Sturmian bounds for H₇⁶⁺ as a piece of the triangular lattice

Nuclei 1–7, each of charge 1, are fixed in the xy plane at (0,0), (2,0), (3,1), (4,2), (5,1), (6,0) and (8,0), with x in units of 0.4 and y in units of 0.4√3. An electron in ℝ³, at distances r₁, …, r₇ from them, has H = −½Δ − 1/r₁ − … − 1/r₇ in atomic units. We enclose its ground energy E.

Bounds are rounded outwards (lower ones down, upper ones up), and the ratios Mv/v up for E's lower bound and down for its upper one. Gaps and percentages of −E come from the printed bounds.

The point group C₂v makes the sites within {1,7}, {2,6} and {3,5} equivalent. The table gives the distances Rᵢⱼ, the potential of the other charges Zⱼ, and ⟨H⟩ (rounded up) in each nucleus's own 1s orbital. Distances, overlaps and matrices are shown rounded, but used unrounded.
site | to 1 | to 2 | to 3 | to 4 | to 5 | to 6 | to 7 | Σ Zⱼ/Rᵢⱼ | 1s energy
1 | 0 | 0.8 | 1.39 | 2.12 | 2.12 | 2.4 | 3.2 | 3.65 | −3.52
2 | 0.8 | 0 | 0.8 | 1.6 | 1.39 | 1.6 | 2.4 | 4.89 | −4.22
3 | 1.39 | 0.8 | 0 | 0.8 | 0.8 | 1.39 | 2.12 | 5.67 | −4.56
4 | 2.12 | 1.6 | 0.8 | 0 | 0.8 | 1.6 | 2.12 | 4.69 | −4.11
Site 3 gives E ≤ −4.56, and merging all 7 units of charge gives E ≥ −24.5.

In the inner product of −½Δ + k²/2, k/rᵢ = Σₙ Pᵢₙ/n, where Pᵢₙ projects on the n² Sturmians of shell n about site i (hydrogen orbitals, all with exponent k). So H ≥ −k²/2 exactly when K = Σ ZᵢPᵢₙ/n is at most k (Birman–Schwinger). Past shell N, replacing 1/n by 1/(N+1) raises K and gives a lower bound on E, while replacing it by 0 gives an upper bound. As Σₙ Pᵢₙ = 1, either leaves a finite matrix.

For N = 1, K ≤ 3.5 + ½Σ ZᵢPᵢ₁, and that sum's nonzero eigenvalues are those of Mᵢⱼ = S(Rᵢⱼ)Zⱼ, with the overlap S(R) = (1+kR)e^(−kR). For a positive v, the top one lies between the least and greatest (Mv)ᵢ/vᵢ (Collatz–Wielandt). At k = 4.25, S(0.8) = 0.147, S(1.39) = 0.019, S(1.6) = 0.0087, S(2.12) = 0.0012 and the rest are under 0.0005. Here are M, with its columns summed over equivalent sites, and a v:
M | 1,7 | 2,6 | 3,5 | 4 | v | Mv/v
1 | 1.000 | 0.147 | 0.020 | 0.001 | 1 | 1.169
2 | 0.147 | 1.009 | 0.166 | 0.009 | 1 | 1.331
3 | 0.020 | 0.166 | 1.147 | 0.147 | 1 | 1.480
4 | 0.002 | 0.017 | 0.294 | 1 | 1 | 1.314
So K ≤ 3.5 + 1.480/2 ≤ 4.25, and E ≥ −9.03125.
For the upper bound, K ≥ Σ ZᵢPᵢ₁. At k = 2.3, S(0.8) = 0.451, S(1.39) = 0.173, S(1.6) = 0.118, S(2.12) = 0.045, S(2.4) = 0.026 and S(3.2) = 0.0053. Here are M, with its columns summed over equivalent sites, and a v:
M | 1,7 | 2,6 | 3,5 | 4 | v | Mv/v
1 | 1.005 | 0.477 | 0.218 | 0.045 | 3 | 2.384
2 | 0.477 | 1.118 | 0.624 | 0.118 | 5 | 2.395
3 | 0.218 | 0.624 | 1.451 | 0.451 | 7 | 2.312
4 | 0.090 | 0.236 | 0.902 | 1 | 5 | 2.553
So K reaches 2.312 ≥ 2.3, and E ≤ −2.645.

More shells, with k tuned, give these bounds in interval arithmetic. Only functions invariant under C₂v are needed, as the ground state is positive.
N | functions | tail 7/(N+1) | lower | upper | gap/(−E) | time
1 | 4 | 7/2 | −8.80 | −2.73 | 105% | 20 ms
2 | 15 | 7/3 | −6.43 | −4.14 | 40% | 20 ms
3 | 37 | 7/4 | −5.95 | −5.06 | 15% | 20 ms
4 | 73 | 7/5 | −5.84 | −5.50 | 5.9% | 30 ms
6 | 202 | 1 | −5.791 | −5.737 | 0.94% | 50 ms
8 | 430 | 7/9 | −5.783 | −5.765 | 0.31% | 0.1 s
12 | 1295 | 7/13 | −5.7790 | −5.7741 | 0.085% | 1.4 s
14 | 1988 | 7/15 | −5.7784 | −5.7751 | 0.057% | 4.0 s
From N = 8 to 14 the gap falls like N^−3.0. The upper bound passes site 3's −4.56 by N = 3. An uncertified Ritz calculation in 337 Gaussians gives −5.7770.

A cut only misprices the weight beyond it. Here, uncertified, are the N = 14 trial state's weights ⟨Pᵢₙ⟩ in percent, the Gaussians' ⟨1/rᵢ⟩ = −∂E/∂Zᵢ, and the same derivative of the N = 2 lower bound.
site | n=1 | 2 | 3 | 4 | 5 | 6 | n>6 | ⟨1/rᵢ⟩ | at N=2
1 | 2.0 | 9.5 | 23.7 | 30.6 | 20.6 | 7.3 | 6.3 | 0.621 | 0.958
2 | 15.3 | 30.7 | 33.5 | 15.0 | 2.9 | 1.2 | 1.4 | 1.02 | 1.23
3 | 44.1 | 39.5 | 12.8 | 2.1 | 0.7 | 0.3 | 0.5 | 1.51 | 1.81
4 | 20.1 | 40.7 | 29.9 | 6.5 | 1.2 | 0.6 | 1.0 | 1.15 | 1.47
So ⟨−½Δ⟩ ≈ −5.777 + 2×0.621 + 2×1.02 + 2×1.51 + 1.15 ≈ 1.7. Cutting only some sites from 8 shells to 2 drops the lower bound from −5.783 to −6.174 for {1,7} (6.8% of −E), −5.891 for {2,6} (1.9%), −5.809 for {4} (0.45%) and −5.806 for {3,5} (0.40%).

Taking one nucleus away, with the others fixed, releases its repulsion less the rise in E:
removed | N | new E | repulsion lost | net energy released
1 | 9 | [−5.1985, −5.1905] | [3.6457, 3.6458] | [3.057, 3.070]
2 | 9 | [−4.892, −4.880] | [4.8883, 4.8884] | [3.989, 4.006]
3 | 9 | [−4.507, −4.495] | [5.6658, 5.6659] | [4.382, 4.398]
4 | 12 | [−4.7729, −4.7683] | [4.6949, 4.6950] | [3.6848, 3.6928]
Losing nucleus 3 provably releases most among these.